The scattering length of the tail ln(r)/r⁶ outside a hard core in the s wave, bounded by its Born series

In the continuum in three dimensions, H = −∇² + g v(r) (ħ = 1, mass ½), with v(r) = ln(r)/r⁶ outside a hard core at r = 1, where the wavefunction vanishes. At zero energy and ℓ = 0 the radial function R approaches 1 − a/r. How tightly do N Born terms confine a at g = 800 and g = −52, and what changes with ℓ = 1?

Bounds are rounded outwards (lower ones down, upper ones up), as is the limit on the eigenvalues x, but coefficients in formulas go to the nearest. Percentages, except shares of μ, come from the printed numbers.

Expand r R = Σ(−g)ⁿfₙ from the free solution f₀ = r − 1. Later orders are bounded and solve −fₙ₊₁″ = v fₙ with fₙ₊₁(1) = 0. Then a = 1 + m₀g − m₁g² + m₂g³ − …, with mₙ = fₙ₊₁(∞).

v f₀ = ln(r)/r⁵ − ln(r)/r⁶
f₁ = 47/1800 − 7/(144r³) − ln(r)/(12r³) + 9/(400r⁴) + ln(r)/(20r⁴)
m₀ = 47/1800 ≈ 0.02611111
m₁ ≈ 0.0003265203, m₂ ≈ 4.826011×10⁻⁶, m₃ ≈ 7.292798×10⁻⁸, m₄ ≈ 1.106356×10⁻⁹, m₅ ≈ 1.679654×10⁻¹¹, m₆ ≈ 2.550403×10⁻¹³

These are moments of a positive measure μ on the eigenvalues x of the Birman–Schwinger kernel K = √v (−∇²)⁻¹ √v, and a − 1 = ∫ g dμ/(1 + gx). Here Tr K = 9/400 = 0.0225 and Tr K² = 14137/58320000 ≈ 0.00024240, which exceeds each x², so 0 < x < 1/64. For g > −64, Jensen's inequality for dμ shows that 1 + (47g/1800)/(1 + 0.0125050g) is below a for repulsion and above it for attraction. For x dμ it gives a ≤ 1 + 47g/1800 − 0.000326520g²/(1 + 0.0147801g). For (1 − 64x)dμ, whose mean is (m₁ − 64m₂)/(m₀ − 64m₁) ≈ 0.00338631, it gives a ≥ 1 + 0.00665642g/(1 + 0.00338631g) + 0.0194547g/(1 + g/64). With m₀m₂ − m₁² ≈ 1.9397×10⁻⁸, m₀m₃ − m₁m₂ ≈ 3.2844×10⁻¹⁰ and m₁m₃ − m₂² ≈ 5.2208×10⁻¹³, the two-point Gauss rule sharpens the first formula to 1 + (47g/1800 + 0.000115606g²)/(1 + 0.0169325g + 0.0000269156g²). Decimals are shown rounded, while these formulas, the Born sums and the bounds use unrounded ones. The tables use such rules for N moments, fixing nodes at the ends of the range as needed (Radau, Lobatto), and gaps are relative to a − 1 as found by direct integration.

At g = 800 the series diverges, its radius being below m₀/m₁ ≈ 79.97:
N | Born sum | lower | upper | gap
1 | 21.89 | 2.54 | 21.9 | 598%
2 | −187.1 | 2.89 | 6.41 | 109%
3 | 2284 | 3.58 | 5.60 | 62%
4 | −27590 | 3.98 | 5.14 | 36%
5 | 334900 | 4.02 | 4.34 | 9.9%
6 | −4068000 | 4.217 | 4.326 | 3.4%
7 | 4.942×10⁷ | 4.219 | 4.2411 | 0.68%
Direct integration (uncertified) gives 4.2363, so the upper bound has 78% of the slack at N = 4.

At g = −52 the sector has no bound state, since 52 < 64:
N | Born sum | lower | upper | gap
1 | −0.3578 | −6.25 | −0.35 | 108%
2 | −1.241 | −5.07 | −2.88 | 40%
3 | −1.919 | −4.82 | −4.17 | 12%
4 | −2.452 | −4.68 | −4.435 | 4.5%
5 | −2.873 | −4.500 | −4.45064 | 0.91%
6 | −3.205 | −4.4544 | −4.451386 | 0.055%
7 | −3.467 | −4.451487 | −4.45140573 | 0.0015%
Direct integration (uncertified) gives −4.45140621, so the four-term sum misses by 37% and the Gauss rule by 0.30%.

With ℓ = 1, R approaches r − a/r², r²R = Σ(−g)ⁿfₙ, f₀ = r³ − 1 and −fₙ₊₁″ + 2fₙ₊₁′/r = v fₙ with fₙ₊₁(1) = 0:
v f₀ = ln(r)/r³ − ln(r)/r⁶
f₁ = 117/392 − 5/(16r) − ln(r)/(4r) + 11/(784r⁴) + ln(r)/(28r⁴)
m₀ = 117/392 ≈ 0.2984694
m₁ ≈ 0.0007038721, m₂ ≈ 4.888382×10⁻⁶, m₃ ≈ 3.790542×10⁻⁸
Now Tr K = 11/784 ≈ 0.014031 and Tr K² = 28953/409053568 ≈ 0.000070780, so 0 < x < 1/118. For g > −118, 1 + 0.231525g/(1 + 0.000589766g) + 0.0669445g/(1 + g/118) ≤ a ≤ 1 + 117g/392 − 0.000703872g²/(1 + 0.00694499g). At g = 800 that is 133 ≤ a ≤ 172, around the integrated 154.1, a gap of 25% instead of 62%. The Gauss rule 1 + (117g/392 + 0.00173469g²)/(1 + 0.00817024g + 2.88947×10⁻⁶ g²) gives a ≥ 144.7. Numerically, the largest x is 1/125.0 instead of 1/65.86, and its share of μ 25% instead of 80%.